Entropy of a five-colour vertex model on the square lattice

Each edge of the infinite square lattice has one of the colours a, b, c, d, e. Counting the distinct colours on its four edges, a vertex has Boltzmann weight 1 with two colours or four colours; and is otherwise forbidden. Bound κ = lim Z^(1/N), where Z sums these weights on a rectangle of N vertices, with the outgoing edges free. The entropy per vertex is ln κ.

Bounds are rounded outwards (lower ones down, upper ones up). Gaps and percentages come from the printed numbers.

Let λₙ and μₙ be the growth factors of Z per row on an open strip and on a cylinder, with rows of n vertices. Building Z column by column instead uses a matrix S that is symmetric, because the weights are mirror symmetric. Rayleigh's principle for S, with half of a strip as trial vector, gives κ^(n−m) ≥ λₙ/λₘ for even m < n, and tr Sⁿ gives κⁿ ≤ μₙ for even n (Calkin–Wilf).

Each growth factor is the top eigenvalue of a transfer matrix T, in which a row stands for the n edges that lead to the next. Rows equivalent under spatial symmetry or any permutation of the states form one class. Entry (i, j) sums the weights of all rows of class j that can follow one of class i. Rows that are forbidden, or that nothing can follow, are left out.

With no vertices a row is one free edge, so λ₀ = 5.
Strip of 1, on a alone: λ₁ = 52.
Strip of 2, on aa, ab: T = [112 432; 108 432], so λ₂ = 272 + 8√1129 ≈ 540.80.
Cylinder of 2, joined both ways round, on aa, ab: T = [52 60; 15 93], so μ₂ = (145 + √5281)/2 ≈ 108.84.
Strip of 3, on aaa, aab, aba, abc: T = [240 1856 912 2688; 232 1832 896 2688; 228 1792 900 2688; 224 1792 896 2696] maps (2, 2, 2, 2) to (11392, 11296, 11216, 11216), so 11216/2 ≤ λ₃ ≤ 11392/2. Numerically, λ₃ ≈ 5624.4.
Cylinder of 3, on aaa, aab, abc: T = [72 528 552; 44 556 528; 46 528 546] maps (2, 2, 2) to (2304, 2256, 2240), so 2240/2 ≤ μ₃ ≤ 2304/2. Numerically, μ₃ ≈ 1125.2.
Cylinder of 4, on aaaa, aaab, aabb, aabc, abab, abac, abcd: T = [188 1328 1072 4368 444 2304 2328; 83 1620 704 4596 371 2220 2214; 134 1408 988 4320 346 2352 2244; 91 1532 720 4568 379 2200 2222; 111 1484 692 4548 369 2244 2184; 96 1480 784 4400 374 2248 2250; 97 1476 748 4444 364 2250 2253] maps (2, 2, 2, 2, 2, 2, 2) to (24064, 23616, 23584, 23424, 23264, 23264, 23264), so 23264/2 ≤ μ₄ ≤ 24064/2. Numerically, μ₄ ≈ 11699.

Each eigenvalue lies between a Rayleigh quotient and the largest ratio (Tv)ᵢ/vᵢ of a positive vector (Collatz–Wielandt), and what follows uses those enclosures unrounded, or the exact values. The table takes the best m, and gives the least gap so far in ln κ over the entropy, Δ ≈ 2.34 per vertex. The time at n = 5 includes finding μ₅.
n | m | κ ≥ | κ ≤ | gap/Δ | time
1 | 0 | 10.4000 | – | – | <0.01 s
2 | 0 | 10.4000 | 10.4325 | 0.13% | <0.01 s
3 | 2 | 10.4000 | – | 0.13% | <0.01 s
4 | 2 | 10.400092 | 10.400117 | 0.00010% | 0.03 s
5 | 4 | 10.400092 | – | 0.00010% | 0.2 s
6 | 4 | 10.400092139 | 10.400092165 | 1.1×10⁻⁷% | 1 s

Altogether 2.3418146656 ≤ ln κ ≤ 2.3418146682. Averaging each vertex weight independently, like Pauling, gives κ ≈ 25 × 260/625 = 10.400, whose logarithm lies 0.00038% of Δ below the lower bound.